Weighted cluster bounds for the two-orbital Kanamori model on the simple cubic lattice at n = 4/3

Spin-½ electrons move on an infinite three-dimensional lattice. Each site i also has a second orbital, labelled i′. The bond vectors, in the lattice basis, are (1,0,0), (0,1,0), (0,0,1). Each site has six bonds.

  H = Σ_bonds [−t T_ij − t′ T_i′j′] + Σ_sites [U d_i + U₂ d_i′ + ε′ n_i′ + U′ n_i n_i′ − J_H(2 S_i·S_i′ + (1/2) n_i n_i′ − P_ii′)],

with T_ij = Σ_σ (c†_iσ c_jσ + h.c.), n_i = n_i↑ + n_i↓, d_i = n_i↑ n_i↓, S_i the spin at i and P_ij = c†_i↑ c†_i↓ c_j↓ c_j↑ + h.c. Here t = 1, t′ = 0.5, U = 4, U₂ = 4, ε′ = 1, U′ = 2 and J_H = 1. There are n = 4/3 electrons per site, and e is the ground-state energy per site. How well do clusters of 2 to 4 sites bound e from below?

Bounds are rounded outwards (lower ones down, upper ones up), and levels are rounded down unless marked “about”. Unless stated otherwise, gaps and percentages come from the printed numbers.

Single bonds. Sharing each site's terms equally among its bonds writes H as a sum of two-site operators h.
  3 per cell: h = −T_12 − 0.5 T_1′2′ + (2/3)(d_1 + d_1′ + d_2 + d_2′) + 0.25(n_1 n_1′ + n_2 n_2′) − (1/3)(S_1·S_1′ + S_2·S_2′) + (1/6)(P_11′ + P_22′) + (1/6)(n_1′ + n_2′). With N = 0 to 8 electrons the lowest levels are 0, −1, −1.6996, −1.7915, −1.6060, −0.2920, 1.2968, 19/6 and 16/3.
A bond holds N = 8/3 on average, and the cheapest mixture has N = 2 and 3, with weights 1/3 and 2/3, so e ≥ 3 × [1/3 × (−1.6996) + 2/3 × (−1.7915)] = −5.2826.

Upper bounds come from trial states. Uncorrelated sites, filled at random so as to minimize just the on-site terms, have energy 2/3. A Hartree–Fock state in a doubled cell (local spins up to 0.30 per orbital, hardly any net spin) gives e ≤ −0.7770. Separate rods holding 1/2 of the bonds, in matrix-product states of bond dimension 50, give e ≤ −0.2803. A gap is the distance from a lower bound to −0.7770, relative to the energy 2/3 + 0.7770 ≈ 1.4437 gained over the uncorrelated sites.

Anderson's clusters. Averaging a ground state over the lattice's symmetries keeps its energy and gives equivalent terms equal means. So if a cluster operator h has the same total coefficient, for each type of term, as one cell of H − μ Σ (n_i + n_i′), then e − (4/3)μ = ⟨h⟩, which is at least the lowest level λ of h over all sectors of particle number and Sᶻ. Each bound has its own best μ, and a cluster's means refer to a mixture of the lowest states of h with the right density. The table gives the lower bound on e when each total is shared equally, and when the shares are optimized. Sites are named by position, so 100 is the site at (1,0,0).
row | sites | shape | bonds | largest sector | equal weights | optimized | gap | seconds
(a) | 000 001 010 | path | 2 | 400 | −4.2430 | −4.0064 | 224% | 0.4
(b) | 000 001 010 011 | 4-ring | 4 | 4900 | −2.7676 | −2.7676 | 138% | 2
(c) | 000 001 010 100 | star | 3 | 4900 | −3.3687 | −3.1057 | 161% | 9

Number the sites as listed, from 1. Row (a) has bonds 12 13. In its certificate, at μ = 0.08, h is the sum over rows of the coefficient times the average of the operators.
operators | equal share | mean at equal shares (uncertified) | optimized coefficient, rounded
d_i, total 4:
  d_1 | 1/3 | 0.18 | 2.56
  d_2, d_3 | 2/3 | 0.05 | 1.44
d_i′, total 4:
  d_1′ | 1/3 | 0.12 | 2.52
  d_2′, d_3′ | 2/3 | 0.04 | 1.48
n_i n_i′, total 1.5:
  n_1 n_1′ | 1/3 | 0.67 | 0.98
  n_2 n_2′, n_3 n_3′ | 2/3 | 0.30 | 0.52
S_i·S_i′, total −2:
  S_1·S_1′ | 1/3 | 0.02 | −1.28
  S_2·S_2′, S_3·S_3′ | 2/3 | 0.02 | −0.72
P_ii′, total 1:
  P_11′ | 1/3 | −0.01 | 0.72
  P_22′, P_33′ | 2/3 | −0.01 | 0.28
n_i′, total 0.92:
  n_1′ | 1/3 | 0.79 | 0.16
  n_2′, n_3′ | 2/3 | 0.60 | 0.76
n_i, total −0.08:
  n_1 | 1/3 | 0.90 | 0.28
  n_2, n_3 | 2/3 | 0.55 | −0.36
The terms that leave no choice add −3(T_12 + T_13)/2 − 1.5(T_1′2′ + T_1′3′)/2.
With 0, 1, 2, … electrons the lowest levels are about 0.00, −2.08, −3.70, −4.093, −4.113, −3.88, −3.29, −2.26, −0.83, 1.83, 5.43, 9.92, 15.68. The proved minimum gives e ≥ −4.1130 + 0.08 × 4/3 ≥ −4.0064. Equal weights let ⟨n_1 n_1′⟩ exceed ⟨n_2 n_2′⟩ by 0.37, and the optimum brings both to about 0.41.

Reweighting (a) gains 0.2366, or 6.8% of its gap at equal weights. By the unrounded bounds of separate runs, reweighting only n_i′ with n_i gives 79% of that gain, only d_i with d_i′ gives 75%, only n_i n_i′ gives 53%, only S_i·S_i′ gives under 1% and only P_ii′ gives under 1%. Reweighting all but n_i′ with n_i gives 95%, all but d_i with d_i′ gives 84%, all but n_i n_i′ gives 97%, all but S_i·S_i′ gives 98% and all but P_ii′ gives 98%.

The gap 3.2294 of (a) splits among the terms of H by the difference of their uncertified means:
term | coefficient per site | mean in the bound | in the best trial state | part of the gap
T_ij | −3 | 1.3050 | 0.5756 | 2.1882
T_i′j′ | −1.5 | 1.2636 | 0.3933 | 1.3055
d_i | 4 | 0.0834 | 0.1576 | 0.2968
d_i′ | 4 | 0.0621 | 0.0257 | −0.1456
n_i n_i′ | 1.5 | 0.4063 | 0.3333 | −0.1095
S_i·S_i′ | −2 | 0.0197 | 0.0135 | 0.0124
P_ii′ | 1 | −0.0142 | 0.0000 | 0.0142
n_i′ | 1 | 0.6659 | 0.3333 | −0.3326

Result: −2.7676 ≤ e ≤ −0.7770, a gap of 138%. The lower bound comes from row (b), by a separate certificate that is not shown.